Ground-state bootstrap of two coupled Kerr oscillators with one-photon driving

Bosonic modes a and b have, with no cut-off on the number of quanta,
  H = a†²a² − 3a†a + (a† + a) + 2b†²b² + b†b − 0.5(a†b + b†a).
Bound its lowest eigenvalue E₀ on both sides.

Bounds, including derived ones, are rounded outwards (lower ones down, upper ones up). Widths and growth factors come from the printed numbers, and keep two significant digits.

Means are taken in a ground state, averaged over complex conjugation, so they are real. The equations of motion are
  [a, H] = 2a†a² − 3a − 0.5b + 1
  [b, H] = 4b†b² − 0.5a + b
Stationarity, ⟨[O, H]⟩ = 0, gives
  O = a: 2⟨a†a²⟩ − 3⟨a⟩ − 0.5⟨b⟩ + 1 = 0
  O = b: 4⟨b†b²⟩ − 0.5⟨a⟩ + ⟨b⟩ = 0
  O = a²: 4⟨a†a³⟩ − 4⟨a²⟩ − ⟨ab⟩ + 2⟨a⟩ = 0
  O = a†b: −2⟨a†b†a²⟩ + 4⟨b†²ab⟩ − 0.5⟨a†a⟩ + 4⟨b†a⟩ + 0.5⟨b†b⟩ − ⟨b⟩ = 0
  O = ab: 2⟨a†a²b⟩ + 4⟨b†ab²⟩ − 0.5⟨a²⟩ − 2⟨ab⟩ − 0.5⟨b²⟩ + ⟨b⟩ = 0
No operator lowers the ground energy, so ⟨O†[H, O]⟩ ≥ 0:
  O = a: −2⟨a†²a²⟩ + 3⟨a†a⟩ + 0.5⟨b†a⟩ − ⟨a⟩ ≥ 0
  O = a†: 2⟨a†²a²⟩ + ⟨a†a⟩ − 0.5⟨b†a⟩ + ⟨a⟩ − 3 ≥ 0
  O = b: −4⟨b†²b²⟩ + 0.5⟨b†a⟩ − ⟨b†b⟩ ≥ 0
  O = b†: 4⟨b†²b²⟩ − 0.5⟨b†a⟩ + 9⟨b†b⟩ + 1 ≥ 0
  O = a†a: 0.5⟨b†a⟩ − ⟨a⟩ ≥ 0
  O = a†b: 2⟨a†²b†a²b⟩ − 4⟨a†b†²ab²⟩ + 0.5⟨a†b†a²⟩ − 0.5⟨b†²ab⟩ − 4⟨b†²b²⟩ + ⟨b†ab⟩ + 0.5⟨b†a⟩ − 4⟨b†b⟩ ≥ 0

For a short certificate, H equals −6.6 + v†Gv, where the positive pivots of G's Gaussian elimination show that it is a sum of squares:
  v = (b², a†a, b, a, b†, a†, 1), G = [2, 0, 0, 0, 0, 0, −0.111; 0, 1, 0.1759, −0.3738, −0.1759, 0.3738, −2.337; 0, 0.1759, 0.94082, −0.4311, 0.111, −0.0303, −0.4525; 0, −0.3738, −0.4311, 0.4644, 0.0303, 0, 1.275; 0, −0.1759, 0.111, 0.0303, 0.05918, −0.0689, 0.4525; 0, 0.3738, −0.0303, 0, −0.0689, 0.2096, −0.6488; −0.111, −2.337, −0.4525, 1.275, 0.4525, −0.6488, 6.33122], pivots ≈ 2.0, 1.0, 0.91, 0.18, 0.0035, 0.0022, 0.028
So E₀ ≥ −6.6.

By themselves, squares O†O with O above degree 2 add nothing, since their leading terms can't cancel. They count in the rows that impose both ⟨O†O⟩ ≥ 0 and ⟨O†[H, O]⟩ ≥ 0. The table has the least and greatest ⟨H⟩ that the constraints allow, for all O up to a degree, from exactly checked semidefinite duals. The width between them is relative to 1.23, the best upper bound's gain over the best coherent state, whose energy is about −5.189.

constraints | free moments | lower | upper | width | seconds
squares only | 37 | −6.428 | none | — | 0.05
both, degree 2 | 51 | −6.428 | −4.35 | 1.7 | 0.1
both, degree 3 | 120 | −6.416488 | −6.4095 | 0.0057 | 2
both, degree 4 | 228 | −6.41640884 | −6.41640883 | 8.1×10⁻⁹ | 32

A trial state with 30 oscillator states a mode gives E₀ ≤ −6.41640883. With constraints left out at degree 3, each bound's distance from the opposite end of the best interval, [−6.41640884, −6.41640883], grows by the factor in brackets:

restriction | lower | upper
O above degree 2 only annihilates | −6.4203 (×49) | −4.59 (×260)
O above degree 2 has at most one creation operator | −6.4183 (×24) | −6.06 (×52)
no O above degree 2 mixes modes | −6.41717 (×9.6) | −6.360 (×8.2)
⟨O†[H, O]⟩ ≥ 0 only to degree 2, stationarity kept | −6.41678 (×4.7) | −6.12 (×43)
⟨O†O⟩ only to degree 2 | −6.4198 (×43) | −6.386 (×4.4)

With ⟨H⟩ at most the trial state's energy, the constraints bound other means, beside uncertified values.

mean of | certified at degree 3 | an optimum with squares only
a†a | [2.31701, 2.31789] | 2.32
b†b | [0.25992, 0.26006] | 0.26
a†²a² | [3.6676, 3.6706] | 3.65
a† + a | [−2.69794, −2.69721] | −2.69
a†² + a² | [2.47818, 2.47885] | 2.42
a†b + b†a | [1.43489, 1.43559] | 1.44
a†b† + ab | [1.07695, 1.07733] | 1.06
a†b†ab | [0.53360, 0.53383] | 0.54

The best coherent state, rounded to a = −1.4 and b = −0.4, gives E₀ ≤ −5.187. On the Fock states |1, 0⟩, |2, 0⟩, |2, 1⟩, |3, 0⟩, |3, 1⟩,
  H = [−3, √2, 0, 0, 0; √2, −4, 0, √3, 0; 0, 0, −3, −0.5√3, √3; 0, √3, −0.5√3, −3, 0; 0, 0, √3, 0, −2],
and the vector (−0.49, 1, −0.28, −0.69, 0.13) gives E₀ ≤ −5.88. The ratio ⟨a†²a²⟩/⟨a†a⟩² is in [0.6826, 0.6838], so the number distribution is narrower than Poisson's. The variance of a + a† is in [0.8333, 0.8397], below the vacuum's 1. The covariance of a†a and b†b is negative, in [−0.06920, −0.06840].